Weighted clusters for the transverse-field Ising ferromagnet on a six-coordinated tetragonal net, J = (−0.8, −1, −0.5), h = 2

Spins 1/2 with Pauli matrices X, Y, Z sit on an infinite six-coordinated tetragonal net. Its 3D cell has four sites (A1 to A4), and A1(0,0,1) is A1 shifted by (0,0,1) cells. Each cell's twelve bonds form three symmetry classes:
class 1, J₁ = −0.8: A1–A1(0,0,1), A2–A2(0,0,1), A3–A3(0,0,1), A4–A4(0,0,1) (making chains)
class 2, J₂ = −1: A1–A2, A1–A3, A2–A4, A3–A4 (making squares)
class 3, J₃ = −0.5: A1–A4(0,1,0), A1–A4(0,1,1), A2–A3(1,0,0), A2–A3(1,0,−1) (making chains)
H = Σ J ZᵢZⱼ − h Σ Xᵢ counts each bond once, with h = 2. Bound the ground-state energy per site, e.

Bounds are rounded outwards (lower ones down, upper ones up). Gaps and percentages come from the printed numbers.

Let z₁, z₂, z₃ be the means of ⟨ZZ⟩ over each class and x that of ⟨X⟩ over the sites. Then e = −0.8 z₁ − z₂ − 0.5 z₃ − 2x. A site's X term anticommutes with its half of its bonds, of norm 2.3. Their squares add, so e ≥ −√(2² + 2.3²) ≥ −3.0480.

Any state bounds e from above. These repeat a unit along the given cell vectors, perhaps with commuting or disjoint gates on top, so that interval arithmetic can evaluate them on the infinite lattice.
optimized unit | repeated by | e ≤
four unentangled spins | (1,0,0) (0,1,0) (0,0,1) | −2.7347
four spins with 12 commuting gates exp(−iθSᶻSᶻ), one a bond, in local axes | (1,0,0) (0,1,0) (0,0,1) | −2.7393
one 16-site cluster | (1,0,0) (0,1,0) (0,0,4) | −2.7384
one 16-site cluster joined by four 4-site gates | (1,0,1) (1,0,−3) (0,1,2) | −2.7393

For Anderson's cluster bound, spread one cell's total couplings, −3.2 for z₁, −4 for z₂, −2 for z₃ and −8 for x, over the matching terms in a cluster, to make an operator W. Averaged over its symmetry copies, ⟨W⟩ = 4e in the ground state, so e ≥ λ/4 for its lowest eigenvalue λ. The weights can be tuned, and other terms added with weights that cancel over equivalent places, since neither changes that average. These are five of 38 clusters tried with tuned weights, each the best trade-off of bound and simplicity in its size range, except II, picked as a weaker contrast:
I, A1 with its six neighbours: A1, A4(0,1,0), A4(0,1,1), A1(0,0,1), A1(0,0,−1), A2, A3
II, a class-2 bond with six of its ten neighbours: A1, A2, A3, A4, A3(1,0,0), A4(0,1,0), A3(1,0,−1), A4(0,1,1)
III, A1 with four of its six neighbours and four further sites: A1, A4(0,1,0), A4(0,1,1), A1(0,0,1), A1(0,0,−1), A2(0,1,0), A3(0,1,0), A2(0,1,1), A3(0,1,1)
IV, A1 with its six neighbours and four further sites: A1, A4(0,1,0), A4(0,1,1), A1(0,0,1), A1(0,0,−1), A2, A3, A2(0,0,1), A2(0,0,−1), A3(0,0,1), A3(0,0,−1)
V, A1 with its six neighbours and six further sites: A1, A4(0,1,0), A4(0,1,1), A1(0,0,1), A1(0,0,−1), A2, A3, A1(0,0,2), A1(0,0,−2), A2(0,0,1), A2(0,0,−1), A3(0,0,1), A3(0,0,−1)

The table has certified lower bounds on e, with the number of free weights in brackets. The gap is from a row's best bound to the best trial state's energy, relative to that energy's magnitude, 2.7393.
cluster | sites | bonds by class | equal weights | tuned weights | added pair terms | added three-site terms | gap | seconds
I | 7 | 3+2+4 | −2.8497 | −2.7505 (5) | −2.7496 (9) | −2.7494 (23) | 0.37% | 0.7
II | 8 | 2+4+4 | −2.7915 | −2.7762 (4) | −2.7745 (11) | −2.7745 (41) | 1.3% | 0.9
III | 9 | 5+4+4 | −2.8058 | −2.7468 (6) | −2.7454 (15) | −2.7452 (50) | 0.22% | 1
IV | 11 | 7+6+4 | −2.7878 | −2.7434 (8) | −2.7413 (28) | −2.7411 (134) | 0.066% | 47
V | 13 | 9+6+4 | −2.8548 | −2.7427 (10) | −2.7406 (44) | not run | 0.047% | 29
On V, tuned weights close 97% of the gap from −2.8548 and added pair terms 1.8%. The 7 sites of I beat the 8 of II by 0.0251.

Number the sites of I from 1 to 7. Each row's terms share its weight evenly.
for | terms | equal weight | mean in a ground state of that W | tuned weight
z₁ | 1–4, 1–5 | −32/15 | 0.733 | −3.3
z₁ | 2–3 | −16/15 | 0.684 | 0.1
z₂ | 1–6, 1–7 | −4 | 0.822 | −4
z₃ | 1–2, 1–3 | −1 | 0.752 | −2.3
z₃ | 2–5, 3–4 | −1 | 0.622 | 0.3
x | 1 | −8/7 | 0.264 | −4.3
x | 2, 3 | −16/7 | 0.606 | −0.7
x | 4, 5 | −16/7 | 0.658 | −1.3
x | 6, 7 | −16/7 | 0.548 | −1.7
Equal weights let x be 0.264 on site 1 but 0.658 on the equivalent site 4. Tuning gives these two terms the weights −4.3 and −0.65, and both means become 0.473 in a mixture of the tuned W's lowest states. With these rounded weights, interval Cholesky factorization proves W ≥ −11.0023, so e ≥ −2.7506. The table's −2.7505 comes from a separate certificate, with the weights tuned to seven decimals.

That optimum still tells apart operators that the lattice makes equivalent. Added terms equalize the set below, the best of up to four tried, using one of the four further free weights.
added terms | mean beforehand | weight
Y₁Y₂, Y₁Y₃ | −0.040 | −0.5
Y₃Y₄, Y₂Y₅ | −0.027 | 0.5
The nine earlier weights are now −3.2, 0, −4, −4.1, 2.1, −5.1, −0.8, −0.4, −1.7. With this rounding, W ≥ −10.9986, so e ≥ −2.7497, a gain of 0.0009. The table's −2.7496 comes from a separate certificate, with all nine free weights tuned to seven decimals.

The best lower bound is the table's entry for V with added pair terms, whose certificate isn't printed. So −2.7406 ≤ e ≤ −2.7393. Quantum Monte Carlo on 768 sites at temperature 1/10 gives an uncertified −2.7403 ± 0.0006.

Retuning cluster IV, without added terms, at other values of h gives these bounds, beside its uncertified means:
h | e ≥ | z₁ | z₂ | z₃ | x
0.5 | −2.3273 | 0.99 | 0.99 | 0.99 | 0.11
1 | −2.4092 | 0.95 | 0.95 | 0.95 | 0.22
1.5 | −2.5470 | 0.89 | 0.89 | 0.89 | 0.33
2.5 | −3.0050 | 0.66 | 0.66 | 0.65 | 0.60
3 | −3.3421 | 0.47 | 0.48 | 0.47 | 0.75
4 | −4.1917 | 0.22 | 0.25 | 0.22 | 0.91
Used as a trial state at another h, the original ground state has energy e + (−x)(h − 2), which can't be below that row's bound. Since e ≤ −2.7393, h = 2.5 gives x ≤ (−3.0050 + 2.7393)/(−0.5) ≤ 0.532 and h = 1.5 gives x ≥ (−2.5470 + 2.7393)/0.5 ≥ 0.384.